Bose–Hubbard model on the two-leg ladder at fixed chemical potential: moment bootstrap

Each site of the infinite two-leg ladder holds any number of bosons, n = b†b. A site has 2 leg bonds and 1 rung bond.
H = −Σ_leg (b_i†b_j + h.c.) − 2 Σ_rung (b_i†b_j + h.c.) + 5 Σ n_i(n_i − 1) − 3 Σ n_i.
Bound e, the lowest energy per site over all particle numbers.

Bounds and proved ranges are rounded outwards (lower ends down, upper ends up). Gaps come from the rounded bounds.

For a first lower bound, dropping (b_i − b_j)†(b_i − b_j) ≥ 0 from every bond leaves 5n(n − 1) − 7n on each site. For n = 0, 1, 2, … this convex function starts 0, −7, −4, 9, so e ≥ −7.

Trial states give the upper bounds −4.129 from a mean-field product with ⟨n⟩ = 1.02 and |⟨b⟩| = 0.86; −4.314 from a product of clusters of 4 sites; −4.326, −4.387, −4.406 and −4.408 from matrix-product states of bond dimension 2, 4, 8 and 12.

The bootstrap works with the moments of a large periodic lattice's ground state, which stays a ground state when averaged over the space group, complex conjugation and the global phase. Let 1 be a neighbour of site 0 across a leg bond and 2 be a neighbour across a rung bond, and average over the choices. Then
e = −3⟨n⟩ + 5⟨b†²b²⟩ − 2⟨b₀†b₁⟩ − 2⟨b₀†b₂⟩.
Minimizing this under constraints that the ground state obeys gives a lower bound. For any operators O, the matrix ⟨O†O′⟩ is positive (positivity), and ⟨[H, O]⟩ = 0 (stationarity). As no O can lower the energy, the matrix G(O, O′) = ½⟨O†[H, O′] + O′†[H, O]⟩ is positive too (stability). For example,
G(b, b) = 3⟨n⟩ − 10⟨b†²b²⟩ + 2⟨b₀†b₁⟩ + 2⟨b₀†b₂⟩
G(b†, b†) = −3 + 17⟨n⟩ + 10⟨b†²b²⟩ − 2⟨b₀†b₁⟩ − 2⟨b₀†b₂⟩
G(n, n) = 2⟨b₀†b₁⟩ + 2⟨b₀†b₂⟩
G(b², b²) = −4⟨b†²b²⟩ − 20⟨b†³b³⟩ + 4⟨b₀†²b₀b₁⟩ + 4⟨b₀†²b₀b₂⟩
G(b†b², b†b²) = −7⟨b†²b²⟩ − 27⟨b†³b³⟩ − 10⟨b†⁴b⁴⟩ + 4⟨b₀†²b₀b₁⟩ + 4⟨b₀†²b₀b₂⟩ + 2⟨b₀†³b₀²b₁⟩ + 2⟨b₀†³b₀²b₂⟩
G(b†², b†²) = 8 + 136⟨n⟩ + 124⟨b†²b²⟩ + 20⟨b†³b³⟩ − 8⟨b₀†b₁⟩ − 8⟨b₀†b₂⟩ − 4⟨b₀†²b₀b₁⟩ − 4⟨b₀†²b₀b₂⟩
G(b, b†b²) = −7⟨b†²b²⟩ − 10⟨b†³b³⟩ + 2⟨b₀†²b₀b₁⟩ + 2⟨b₀†²b₀b₂⟩

The first rung is positivity for the operators 1, b₀², b₀³, and b, b† and n on site 0 and its 3 neighbours. Later rungs add stationarity and stability, which grow with the moments in use, and these groups of operators with their adjoints (not counting any that the first rung has):
hops (6 operators): b_i†b_j, n_j on bonds at site 0
far (48 operators): b within seven steps
two-step (14 operators): b_i†b_k for two-step paths that contain site 0
cubics (32 operators): b_i, n_i b_i, n_i b_j, b_i†b_j² on the hops' bonds
pairs (13 operators): b_i², b_i b_j there
quartics (19 operators): b_i†²b_i², b_i†²b_i b_j, n_i n_j there
integers: ⟨O†(n₀ − m)(n₀ − m − 1)O′⟩ is positive, for m = 0…3 and O of degree 2 or less
Each dual certificate is checked in interval arithmetic. Its residual is controlled by a priori bounds ⟨b†ᵏbᵏ⟩ ≤ 1.7, 1.2, 0.75, 0.61, … for k = 1, 2, …, which follow from G(bᵏ, bᵏ) ≥ 0.

Each row keeps the earlier constraints. Where there was a choice, the first column shows the gap that each candidate would leave, and the best was taken. Gaps to −4.408 are relative to the size of the best trial state's hopping energy, which is 3.02.
gap if added | added | moments | largest matrix | e ≥ | gap | seconds (other candidates excluded)
– | first rung | 11 | 5 | −7.201 | 92% | 0.03
– | stationarity and stability | 17 | 5 | −7.201 | 92% | 0.03
hops 20%, far 92%, two-step 56%, cubics 21%, pairs 92%, quartics 75%, integers 86% | hops | 67 | 11 | −4.998 | 20% | 0.05
far 19%, two-step 15%, cubics 13%, pairs 15%, quartics 11%, integers 20% | quartics | 157 | 30 | −4.741 | 11% | 0.1
far 11%, two-step 7.5%, cubics 9.7%, pairs 11%, integers 10% | two-step | 262 | 44 | −4.634 | 7.5% | 0.2
far 7.4%, cubics 6.1%, pairs 7.0%, integers 7.2% | cubics | 406 | 44 | −4.592 | 6.1% | 0.5
far 4.0%, pairs 6.0%, integers 6.0% | far | 887 | 44 | −4.530 | 4.0% | 3
pairs 3.9%, integers 3.9% | integers | 895 | 44 | −4.525 | 3.9% | 3
– | pairs | 895 | 44 | −4.524 | 3.8% | 3
The last rung has 133 stationarity equations. Its gap is 11% without stability, 6.8% without cubics, 6.4% without quartics, 6.4% without hops, 6.0% without far, 5.6% without two-step, 4.0% without stationarity, 3.9% without integers and 3.9% without pairs.

Some optimal moments of the first and last rungs follow. They are uncertified, and quantities at an optimum use their unrounded values. Extremizing a moment on the last rung, with the energy held below the best trial state's, proves a range for it. A dash marks a first-rung moment that isn't in e.
moment | first rung | last rung | proved range
⟨n⟩ | 1.20 | 1.05 | 0.94 to 1.16
⟨b†²b²⟩ | 0.24 | 0.34 | 0.20 to 0.50
⟨b₀†b₁⟩ | 1.20 | 0.73 | 0.54 to 0.86
⟨b₀†b₂⟩ | 1.20 | 0.82 | 0.68 to 0.93
⟨n₀n₁⟩ | – | 1.04 | 0.81 to 1.28
⟨b†³b³⟩ | – | 0.034 | 0.009 to 0.058
At the last optimum, G(b, b†b²)² ≤ G(b, b) G(b†b², b†b²) reads 0.710² ≤ 2.82 × 1.05. The bounds leave open whether the density is exactly 1. Maximizing e under the same constraints, with no trial state, gives e ≤ −2.922. In all, −4.524 ≤ e ≤ −4.408. Fitted to the last rung's moments, the operator A ≈ b₀ + 1.59n₀b₀ − 0.36 Σ_leg b_j − 0.88 Σ_rung b_j + 0.012n₀ Σ_leg b_j + 0.067n₀ Σ_rung b_j − 0.16 Σ_leg n_j b_j − 0.45 Σ_rung n_j b_j has ⟨A†A⟩ = 0.0052 before rounding, against 1.0 for its first term alone, so its square is a nearly tight constraint.

With stationarity, stability, hops, quartics and two-step added, at other chemical potentials:
coefficient of Σ n | e ≥ | trial state's e | ⟨n⟩
2 | −0.63 | −0.52 | 0.30 to 0.64
−1/2 | −2.35 | −2.09 | 0.58 to 0.97
−11/2 | −7.53 | −7.28 | 1.06 to 1.47
−8 | −11.12 | −10.82 | 1.31 to 1.74